Quenched free energy of a disordered helix–coil chain

In this Zimm–Bragg model each unit of an infinite polymer is coil or helix. A step adds a unit, with weight u if coil or v if helix, times x unless it is the first unit of a helix. Steps are independently of type A with (u, v) = (1, 3) or B with (u, v) = (3, 1), equally likely, and x = 3 throughout. Bound γ = lim ⟨ln Z⟩/N = −βf per step.

Bounds are rounded outwards (lower ones down, upper ones up), as are the least and greatest ratios below. Gaps come from the printed numbers.

The state is the last unit, coil or helix. From the old state (row) to the new (column), the transfer matrices are A = [3 3; 3 9] and B = [9 1; 9 3].

By Jensen, averaging Z itself bounds γ from above: (1/2)A + (1/2)B = [6 2; 6 6] has the characteristic polynomial λ² − 12λ + 24 and top eigenvalue 6 + 2√3 ≈ 9.4641, so γ ≤ 2.2476. Multiplying each type's matrix by some c > 0 only adds ⟨ln c⟩ to γ, but can improve this annealed bound (Morita). Here that gains nothing. Such weights on runs of 2, 3 and 4 steps give 2.245316, 2.2452283 and 2.2452246. From below, ln Z is convex in the entries' logarithms, so each entry may be replaced by its geometric mean: [5.196152 1.732051; 5.196152 5.196152] has eigenvalue 8.1962, and γ ≥ 2.1036.

End the product of matrices with the column e = (1, 2), which doesn't change γ. A step M after the k steps W multiplies Z by a weighted mean of the ratios of WMe's components to We's, whatever came earlier. So the mean logarithms of the least and greatest ratio bound γ.
k = 0: Ae = (9, 21): 9 to 21/2; Be = (11, 15): 15/2 to 11. So (1/2) ln 9 + (1/2) ln(15/2) ≤ γ ≤ (1/2) ln(21/2) + (1/2) ln 11, or 2.106 ≤ γ ≤ 2.375.
k = 1: AAe = (90, 216): 10 to 72/7; ABe = (78, 168): 8 to 26/3; BAe = (102, 144): 102/11 to 48/5; BBe = (114, 144): 48/5 to 114/11. So (1/4) ln 10 + (1/4) ln 8 + (1/4) ln(102/11) + (1/4) ln(48/5) ≤ γ ≤ (1/4) ln(72/7) + (1/4) ln(26/3) + (1/4) ln(48/5) + (1/4) ln(114/11), or 2.217 ≤ γ ≤ 2.273.
k = 2: AAAe = (918, 2214): 51/5 to 41/4; AABe = (738, 1746): 97/12 to 41/5; ABAe = (738, 1602): 123/13 to 267/28; ABBe = (774, 1638): 39/4 to 129/13; BAAe = (1026, 1458): 171/17 to 81/8; BABe = (870, 1206): 67/8 to 145/17; BBAe = (1062, 1350): 177/19 to 75/8; BBBe = (1170, 1458): 81/8 to 195/19. So 2.239 ≤ γ ≤ 2.251.
k = 3: AAAAe = (9396, 22680): 174/17 to 420/41; AAABe = (7452, 17928): 332/41 to 138/17; AABAe = (7020, 16632): 390/41 to 924/97; AABBe = (7236, 17064): 948/97 to 402/41; ABAAe = (7452, 16200): 414/41 to 900/89; ABABe = (6228, 13464): 748/89 to 346/41; ABBAe = (7236, 15336): 402/43 to 852/91; ABBBe = (7884, 16632): 132/13 to 438/43; BAAAe = (10476, 14904): 194/19 to 92/9; BAABe = (8388, 11880): 220/27 to 466/57; BABAe = (8244, 11448): 9.475 to 636/67; BABBe = (8604, 11880): 660/67 to 9.890; BBAAe = (10692, 13608): 594/59 to 252/25; BBABe = (9036, 11448): 212/25 to 502/59; BBBAe = (10908, 13608): 606/65 to 28/3; BBBBe = (11988, 14904): 92/9 to 666/65. The unrounded ratios give 2.2440 ≤ γ ≤ 2.2464.

Gaps are relative to the plain annealed bound's excess over the last row's midpoint, 0.0024.
k | sequences | γ ≥ | γ ≤ | gap | time
3 | 16 | 2.2440 | 2.2464 | 100% | <0.01 s
4 | 32 | 2.24499 | 2.24546 | 20% | <0.01 s
5 | 64 | 2.245177 | 2.245272 | 4.0% | <0.01 s
6 | 128 | 2.245214 | 2.245235 | 0.88% | <0.01 s
7 | 256 | 2.2452224 | 2.2452264 | 0.17% | <0.01 s
8 | 512 | 2.24522403 | 2.24522484 | 0.034% | <0.01 s

The periodic chain AB = [54 12; 108 30] grows at 2.1907 per step, below γ. Long pure stretches, with eigenvalues 6 + 3√2 and 6 + 3√2, give 2.3266, above γ.